Which solvable potential comes closest to the Gaussian-screened Coulomb potential in two dimensions?

In the continuum in two dimensions, H = −½∇² + V(r) in atomic units, with V(r) = −e^(−0.0002r²)/r. With n radial nodes, bound the levels (n = 0, m = 0), (n = 0, |m| = 1), (n = 0, |m| = 2) and (n = 2, m = 0) by pointwise comparison with solvable potentials. Errors, in brackets, are relative to the binding energy.

Bounds are rounded outwards (lower ones down, upper ones up). Errors and the gap come from the printed numbers.

Let U be V plus the centrifugal term. If U − W ≥ c everywhere, min–max puts each level above c plus W's level, and U − W ≤ c puts it below. Each c is proved in interval arithmetic, for rounded parameters. Only some of the forms tried are listed. On each side the last is the best, leaving aside any that barely improves on a simpler one or whose fitted range far exceeds the state's radius. Errors are measured from the middle of the node count's interval.

For n = 0, m = 0, U = −e^(−0.0002r²)/r − 0.125/r², and a validated node count gives −1.9999001 < E < −1.9999000.
- The Coulomb form, W = ½[s(s − 1)/r² − b/r], has the level ½[−b²/(2n + 2s)²]. With s = 0.5 and b = 2: W = −0.125/r² − 1/r and U − W ≥ 0, tightest at r = 0. Adding ½[−(2/1)²] ≈ −2.0000000 gives E ≥ −2.000000 (0.0050%).
- From below, the search found no gain from moving s away from 0.5 in the Coulomb form.
- Coulomb, with s = 0.5 and b = 2: W = −0.125/r² − 1/r and U − W ≤ 0.00903, tightest at r ≈ 79. Adding ½[−(2/1)²] ≈ −2.00000 gives E ≤ −1.9909 (0.45%).
- From above, the search found no gain from moving s away from 0.5 in the Coulomb form.
The gap is 0.46%. This is how far the two best curves lie from U:
r | 0.054 | 0.17 | 0.42 | 0.84 | 1.5
probability inside r | 2% | 15% | 50% | 85% | 98%
Coulomb, below | 0.00001 | 0.00003 | 0.0001 | 0.0002 | 0.0003
Coulomb, above | 0.0090 | 0.0090 | 0.0089 | 0.0089 | 0.0087

For n = 0, |m| = 1, U = −e^(−0.0002r²)/r + 0.375/r², and a validated node count gives −0.2216238 < E < −0.2216237.
- Coulomb, with s = 1.5 and b = 2: W = 0.375/r² − 1/r and U − W ≥ 0, tightest at r = 0 and ∞. Adding ½[−(2/3)²] ≈ −0.222222 gives E ≥ −0.22223 (0.27%).
- Coulomb, with s = 1.5 and b = 2: W = 0.375/r² − 1/r and U − W ≤ 0.00903, tightest at r ≈ 79. Adding ½[−(2/3)²] ≈ −0.22222 gives E ≤ −0.2131 (3.8%).
- Kratzer, with s = 1.52 and b = 2.06: W = 0.3952/r² − 1.03/r and U − W ≤ 0.01141, tightest at r ≈ 1.4. Adding ½[−(2.06/3.04)²] ≈ −0.22959 gives E ≤ −0.2181 (1.6%).
- The trigonometric Rosen–Morse form, W = ½[s(s − 1)α²/sin²(αr) − bα cot(αr)], has the level ½[−b²/(2n + 2s)² + α²(n + s)²] inside a wall at π/α. With α = 0.025, s = 1.5 and b = 2: W = 0.000234375/sin²(0.025r) − 0.025 cot(0.025r) and U − W ≤ −0.0000781, tightest at r = 0. Adding ½[0.0375² − (2/3)²] ≈ −0.2215191 gives E ≤ −0.221597 (0.012%).

For n = 0, |m| = 2, U = −e^(−0.0002r²)/r + 1.875/r², and a validated node count gives −0.07852057 < E < −0.07852056.
- Coulomb, with s = 2.5 and b = 2: W = 1.875/r² − 1/r and U − W ≥ 0, tightest at r = 0 and ∞. Adding ½[−(2/5)²] ≈ −0.08000 gives E ≥ −0.0800 (1.9%).
- Kratzer, with s = 2.47 and b = 1.96: W = 1.81545/r² − 0.98/r and U − W ≥ −0.000625, tightest at r ≈ 4.8. Adding ½[−(1.96/4.94)²] ≈ −0.078710 gives E ≥ −0.07934 (1.0%).
- Coulomb, with s = 2.5 and b = 2: W = 1.875/r² − 1/r and U − W ≤ 0.00903, tightest at r ≈ 79. Adding ½[−(2/5)²] ≈ −0.08000 gives E ≤ −0.0709 (9.7%).
- Kratzer, with s = 2.6 and b = 2.18: W = 2.08/r² − 1.09/r and U − W ≤ 0.01082, tightest at r ≈ 4.8. Adding ½[−(2.18/5.2)²] ≈ −0.08788 gives E ≤ −0.0770 (1.9%).
- Trigonometric Rosen–Morse, with α = 0.024, s = 2.5 and b = 2: W = 0.00108/sin²(0.024r) − 0.024 cot(0.024r) and U − W ≤ −0.00031116, tightest at r ≈ 9.4. Adding ½[0.06² − (2/5)²] ≈ −0.07820000 gives E ≤ −0.0785111 (0.012%).

For n = 2, m = 0, U = −e^(−0.0002r²)/r − 0.125/r², and a validated node count gives −0.078133 < E < −0.078132.
- Coulomb, with s = 0.5 and b = 2: W = −0.125/r² − 1/r and U − W ≥ 0, tightest at r = 0 and ∞. Adding ½[−(2/5)²] ≈ −0.08000 gives E ≥ −0.0800 (2.4%).
- The Eckart form, W = ½[s(s − 1)α²/sinh²(αr) − bα coth(αr)], has the level ½[−b²/(2n + 2s)² − α²(n + s)²] if b > 2α(n + s)². With α = 0.0025, s = 0.5 and b = 2.01: W = −0.00000078125/sinh²(0.0025r) − 0.0025125 coth(0.0025r) and U − W ≥ 0.002007, tightest at r ≈ 5.0. Adding ½[−(2.01/5)² − 0.00625²] ≈ −0.080822 gives E ≥ −0.07882 (0.88%).
- Coulomb, with s = 0.5 and b = 2: W = −0.125/r² − 1/r and U − W ≤ 0.00903, tightest at r ≈ 79. Adding ½[−(2/5)²] ≈ −0.08000 gives E ≤ −0.0709 (9.3%).

By these comparisons, the step from (n = 0, |m| = 2) up to (n = 2, m = 0) is between −0.0004 and 0.0085, which leaves their order open.